Onsager's bound for 100 line charges in a round harmonic trap

100 classical line charges (or point vortices) move in a plane, each of charge q = 1. A pair at distance r has the energy −qq′ ln r, and the trap gives each particle ρ²/2, where ρ is its distance from the centre. Enclose the lowest energy E₀.

Bounds are rounded outwards (lower ones down, upper ones up). Gaps come from the printed bounds.

Onsager's idea is to smear each charge over a disc of radius a. By Newton's theorem that can only lower the repulsions, and it adds the self-energy q²(1/8 − ½ ln a). The result is a charged fluid, whose energy is convex in its density, so it can't lie below the fluid's equilibrium.

The fluid. A layer that encloses the charge y balances at ρ² = y, and adds (y/2)(1 − ln y) per unit charge, whose integral is y²(3/8 − ¼ ln y). Here y runs from 0 to 100, so ρ runs from 0 to 10 and the energy is −7762.9255.

Smearing also raises a particle's trap energy by (1/4)qa². The two costs are least at a² = q, when the disc has the fluid's density, and then total q²(3/8 − ½ ln a). So a = 1, and with the unrounded a each particle costs 0.375. Subtracting 37.5000 gives E₀ ≥ −7800.426.

The best of 300 numerical descents gives −7800.426 ≤ E₀ ≤ −7800.027. Its particles lie at these ρ:
fluid | crystal | 2a | median distance to the nearest particle
0.00–10.00 | 100 at 0.67–9.27 | 2.00 | 1.76

Overlapping discs account for 15.4% of the gap (uncertified, from unrounded values): 200 pairs within 2.00, the closest at 1.68. The rest is the smeared crystal's energy above the fluid's. Relative to Σq² = 100, the gap is 0.40%. Other shapes, each at its best size, do no better:
smearing | lower bound | gap
hollow rings | −7805.26 | 5.2%
Gaussian clouds | −7802.36 | 2.3%